Glauber dynamics of the Ising ferromagnet on the ruby lattice 3.4.6.4

Every site of the ruby lattice 3.4.6.4 (each site has 2 hexagon bonds and 2 triangle bonds) has a spin + or −. A configuration's weight has a factor 3/2 per bond with equal spins. At rate 1 each site is redrawn given the rest. Bound the generator's least nonzero decay rate Δ, for all large periodic systems whose sides are multiples of 6 cells.

All bounds and ranges are rounded outwards (lower limits down, upper ones up). The percentage width comes from the printed bounds.

Dobrushin's bound. A one-site difference between two coupled copies heals at rate 1. It spreads to a neighbour no faster than its influence, the total variation by which it changes that neighbour's law. So Δ ≥ 1 − Σ influence. Throughout, outside neighbours are treated as independent, even if shared or adjacent, which only adds cases. A site's law, as one neighbour (the partner) changes, with one row for each value of its odds:
other neighbours | odds +:− without the partner | P(+) if the partner is +, − | influence
hexagon bond:
hexagon +, triangle ++ | 27:8 | 81/97, 9/13 | 180/1261
hexagon +, triangle +− | 3:2 | 9/13, 1/2 | 5/26
hexagon +, triangle −− | 2:3 | 1/2, 4/13 | 5/26
hexagon −, triangle −− | 8:27 | 4/13, 16/97 | 180/1261
triangle bond:
hexagon ++, triangle + | 27:8 | 81/97, 9/13 | 180/1261
hexagon ++, triangle − | 3:2 | 9/13, 1/2 | 5/26
hexagon +−, triangle − | 2:3 | 1/2, 4/13 | 5/26
hexagon −−, triangle − | 8:27 | 4/13, 16/97 | 180/1261
Here 1 − (2·5/26 + 2·5/26) gives Δ ≥ 3/13.

Pairs. Minus the generator is a sum H of projectors hₓ = 1 − (conditional average over site x), which commute unless adjacent, so H² ≥ H + Σ{h,h′} over bonds. Also {h,h′} ≥ −c(h + h′), with c the two sites' maximal correlation given the rest. The largest distinct values:
bond | their odds without each other | joint weights | c²
hexagon | 3:2, 3:2 | [[9,4], [4,4]] | 20²/(13·8·13·8) = 25/676
triangle | 3:2, 3:2 | [[9,4], [4,4]] | 20²/(13·8·13·8) = 25/676
So the largest c on each bond equals the largest influence, and this gains nothing on Dobrushin.

Clusters. A semidefinite program shares the products in H² among the bonds and the connected sets of k sites, so that each set's Σb{h,h′} + Σah is ≥ 0 for every boundary. Then Δ ≥ 1 − Σa, summed over the sets that contain a site.
k | shapes | boundary cases | Δ ≥ (each a constant) | Δ ≥ (each a depends on the neighbours) | unknowns in the latter | seconds
2 | 2 | 20 | 0.230 | 0.257 | 16 | 0.02
3 | 3 | 108 | 0.230 | 0.274 | 76 | 0.1
4 | 7 | 553 | 0.257 | 0.279 | 217 | 5
Without the positive products of non-neighbours, k = 4 gives 0.276.

Upper bound. Δ ≤ ⟨H²⟩/⟨H⟩ for any test function. Take Σεₓuₓ, with u = 1, −1 on +, − and ε of one sign. With dₓ = hₓuₓ, the ratio is 1 + 2Σ_bonds Re(ε*ε′)⟨dd′⟩/Σ_sites |ε|²⟨d²⟩. Each average lies between its extremes over all boundary conditions of a surrounding patch:
patch | ⟨d²⟩ | ⟨dd′⟩ hexagon | ⟨dd′⟩ triangle | Δ ≤
8 sites (0.02 s) | 0.794 to 0.853 | −0.155 to −0.134 | −0.156 to −0.136 | 0.367
10 sites (0.02 s) | 0.807 to 0.848 | −0.151 to −0.137 | −0.153 to −0.141 | 0.345
14 sites (0.05 s) | 0.822 to 0.842 | −0.149 to −0.141 | −0.151 to −0.144 | 0.324
20 sites (0.7 s) | 0.829 to 0.838 | −0.148 to −0.144 | −0.15 to −0.147 | 0.306
Per cell, the last is 1 + (−12·0.144 − 12·0.147)/(6·0.838). So 0.279 ≤ Δ ≤ 0.306, a width of 8.8% of the upper bound.